A one-dimensional cluster ABCD with contact forces

The real line holds one particle A of mass 9, one particle B of mass 9, one particle C of mass 9 and one particle D of mass 1. H = Σpᵢ²/2mᵢ + Σgᵢⱼδ(xᵢ − xⱼ) over six pairs (ħ = 1), where g(AB) = −2, g(AC) = 1, g(AD) = −4, g(BC) = −2, g(BD) = 2 and g(CD) = −1. Is ABCD stable, and where is the bottom E of its spectrum?

Decimal bounds, including those on the margin of stability, are rounded outwards (lower ones down, upper ones up). Percentages come from the printed bounds.

A pair of reduced mass μ has the cusp exp(−κ|x|), with κ = −μg: κ(AB) = 2 × 9/2 = 9, κ(AC) = −1 × 9/2 = −9/2, κ(AD) = 4 × 9/10 = 18/5, κ(BC) = 2 × 9/2 = 9, κ(BD) = −2 × 9/10 = −9/5 and κ(CD) = 1 × 9/10 = 9/10. So AB is bound at −½ × 9 × 2 = −9, AD is bound at −½ × 18/5 × 4 = −36/5, BC is bound at −½ × 9 × 2 = −9 and CD is bound at −½ × 9/10 × 1 = −9/20.

Hall–Post: the internal kinetic energy is the sum of the pairs' relative ones with weights (mᵢ + mⱼ)/28, and each weight divides that pair's energy. Dropping the AC and BD repulsion leaves E ≥ −9/(9/14) − (36/5)/(5/14) − 9/(9/14) − (9/20)/(5/14) = −2471/50 = −49.4200.

Barta: E is at least the least Hψ/ψ of any positive ψ. The product ψ of the six cusps cancels every δ, and decays in each gap at the rate a = Σκ of the pairs spanning it. With vᵢ = −∂ᵢ ln ψ/mᵢ, the twelve orderings up to reflection have
ordering | a | v | Hψ/ψ = −Σ½mv² | probability
ABCD | 81/10, 63/10, 27/10 | −9/10, 1/5, 2/5, 27/10 | −819/100 | 15/116
ABDC | 81/10, 63/10, 27/5 | −9/10, 1/5, 9/10, 3/5 | −117/20 | 15/232
ACBD | 81/10, 45/2, 27/10 | −9/10, −8/5, 11/5, 27/10 | −4059/100 | 21/580
ACDB | 81/10, 45/2, 81/5 | −9/10, −8/5, 63/10, 9/5 | −4959/100 | 7/1160
ADBC | 81/10, 18/5, 27/5 | −9/10, 9/2, −1/5, 3/5 | −1557/100 | 105/928
ADCB | 81/10, 18/5, 81/5 | −9/10, 9/2, −7/5, 9/5 | −3717/100 | 35/928
BACD | 81/5, 63/10, 27/10 | −9/5, 11/10, 2/5, 27/10 | −2439/100 | 15/232
BADC | 81/5, 63/10, 27/5 | −9/5, 11/10, 9/10, 3/5 | −441/20 | 15/464
BCAD | 81/5, 18/5, 27/10 | −9/5, 7/5, 1/10, 27/10 | −2709/100 | 105/928
BDAC | 81/5, 45/2, 27/5 | −9/5, −63/10, 19/10, 3/5 | −5229/100 | 21/2320
CABD | 27/5, 45/2, 27/10 | −3/5, −19/10, 11/5, 27/10 | −4329/100 | 63/1160
CBAD | 27/5, 18/5, 27/10 | −3/5, 1/5, 1/10, 27/10 | −549/100 | 315/928
The least value, in BDAC, proves E ≥ −5229/100 = −52.2900. The probabilities go as 1/Πa, and averaging gives E ≤ −95193/5800 ≤ −16.4125.

The v need not be a gradient. Squaring ∂ᵢ + mᵢvᵢ proves E ≥ −max Σ½mv² whenever the separation speeds of two neighbours, before and after their exchange, add up to at least −2g: 4 for AB, −2 for AC, 8 for AD, 4 for BC, −4 for BD and 2 for CD. The optimum rounds to this, with v reversed and negated in mirror images.
ordering | v | Σ½mv²
ABCD | −1.48, −0.03, 1.16, 3.24 | 21.16485
ABDC | −1.71, 0.37, 1.29, 1.21 | 21.195
ACBD | −0.47, −1.29, 1.52, 2.18 | 21.2555
ACDB | −0.14, −1.08, 5.3, 0.64 | 21.2252
ADBC | −0.94, 4.22, −0.7, 1.17 | 21.24545
ADCB | −0.93, 3.58, −0.8, 1.33 | 21.1403
BACD | −1.57, 0.98, 0.21, 3.34 | 21.1901
BADC | −1.66, 0.26, 2.27, 1.14 | 21.12905
BCAD | −1.44, 1.15, −0.08, 3.41 | 21.1253
BDAC | −0.83, −4.78, 1.21, 0.15 | 21.21395
CABD | −0.26, −1.44, 1.53, 1.48 | 21.26465
CBAD | −1.43, −0.02, 1.01, 3.85 | 21.20555
In CBAD, for instance, CB has 1.41 + 2.59 = 4 with BCAD, BA has 1.03 + 2.97 = 4 with CABD and AD has 2.84 + 5.16 = 8 with CBDA. Hence E ≥ −21.26465.

For an upper bound, let the rate in a gap depend freely on the two groups that it separates: a = 10.4 for A–BCD, 14.6 for B–ACD, 8.7 for C–ABD, 3.2 for D–ABC, 9.8 for AB–CD, 19.8 for AC–BD and 6.8 for AD–BC.
ordering | probability, rounded to sum to 1 | v | Σ½mv² | contacts Σga
ABCD | 0.1377 | −52/45, 1/15, 11/15, 3.2 | 13.57 | −20.8 − 19.6 − 3.2 = −43.6
ABDC | 0.0506 | −52/45, 1/15, 1.1, 29/30 | 10.84 | −20.8 + 19.6 − 8.7 = −9.9
ACBD | 0.0681 | −52/45, −47/45, 83/45, 3.2 | 31.35 | 10.4 − 39.6 + 6.4 = −22.8
ACDB | 0.0149 | −52/45, −47/45, 5.2, 73/45 | 36.28 | 10.4 − 19.8 + 29.2 = 19.8
ADBC | 0.0730 | −52/45, 3.6, −19/90, 29/30 | 16.89 | −41.6 + 13.6 − 17.4 = −45.4
ADCB | 0.0435 | −52/45, 3.6, −13/15, 73/45 | 27.71 | −41.6 − 6.8 − 29.2 = −77.6
BACD | 0.0981 | −73/45, 8/15, 11/15, 3.2 | 20.66 | −29.2 + 9.8 − 3.2 = −22.6
BADC | 0.0361 | −73/45, 8/15, 1.1, 29/30 | 17.93 | −29.2 − 39.2 − 8.7 = −77.1
BCAD | 0.1414 | −73/45, 13/15, 0.4, 3.2 | 21.06 | −29.2 + 6.8 − 12.8 = −35.2
BDAC | 0.0179 | −73/45, −5.2, 37/30, 29/30 | 36.41 | 29.2 − 79.2 + 8.7 = −41.3
CABD | 0.0815 | −29/30, −37/30, 83/45, 3.2 | 31.48 | 8.7 − 39.6 + 6.4 = −24.5
CBAD | 0.2372 | −29/30, 19/90, 0.4, 3.2 | 10.25 | −17.4 − 13.6 − 12.8 = −43.8
The unrounded entries give E ≤ −18.7199, and sums of 3, 8 and 24 such functions give −19.0173, −19.2825 and −19.4359 (1.1 s).

Against E ≤ −19.4359, relative gaps are 154% for Hall–Post, 169% for Barta and 9.1% for the unrounded v, whose bound is −21.1965 (30 ms). Dropping the AC repulsion lowers that to −24.491. Dropping the BD repulsion lowers that to −25.642. Uncertified, the optimum's multipliers (and the trial state) give probability 0.171 (0.212) to CBAD, 0.168 (0.140) to BCAD and 0.091 (0.136) to ABCD, the trial state's three likeliest orderings, while ⟨δ⟩ is 7.70 (7.42) for AB, 1.65 (3.21) for AC, 3.17 (3.12) for AD, 8.50 (8.22) for BC, 1.43 (1.86) for BD and 1.82 (2.03) for CD.

The same bound on the fragments gives thresholds of at least −16.2167 for D + ABC, −81/5 for AD + BC, at least −12.7738 for C + ABD, −189/20 for AB + CD, at least −9.0001 for A + BCD, at least −8.4046 for B + ACD and 0 for AC + BD. So ABCD is stable, by at least 3.2192, or about 17% of |E|.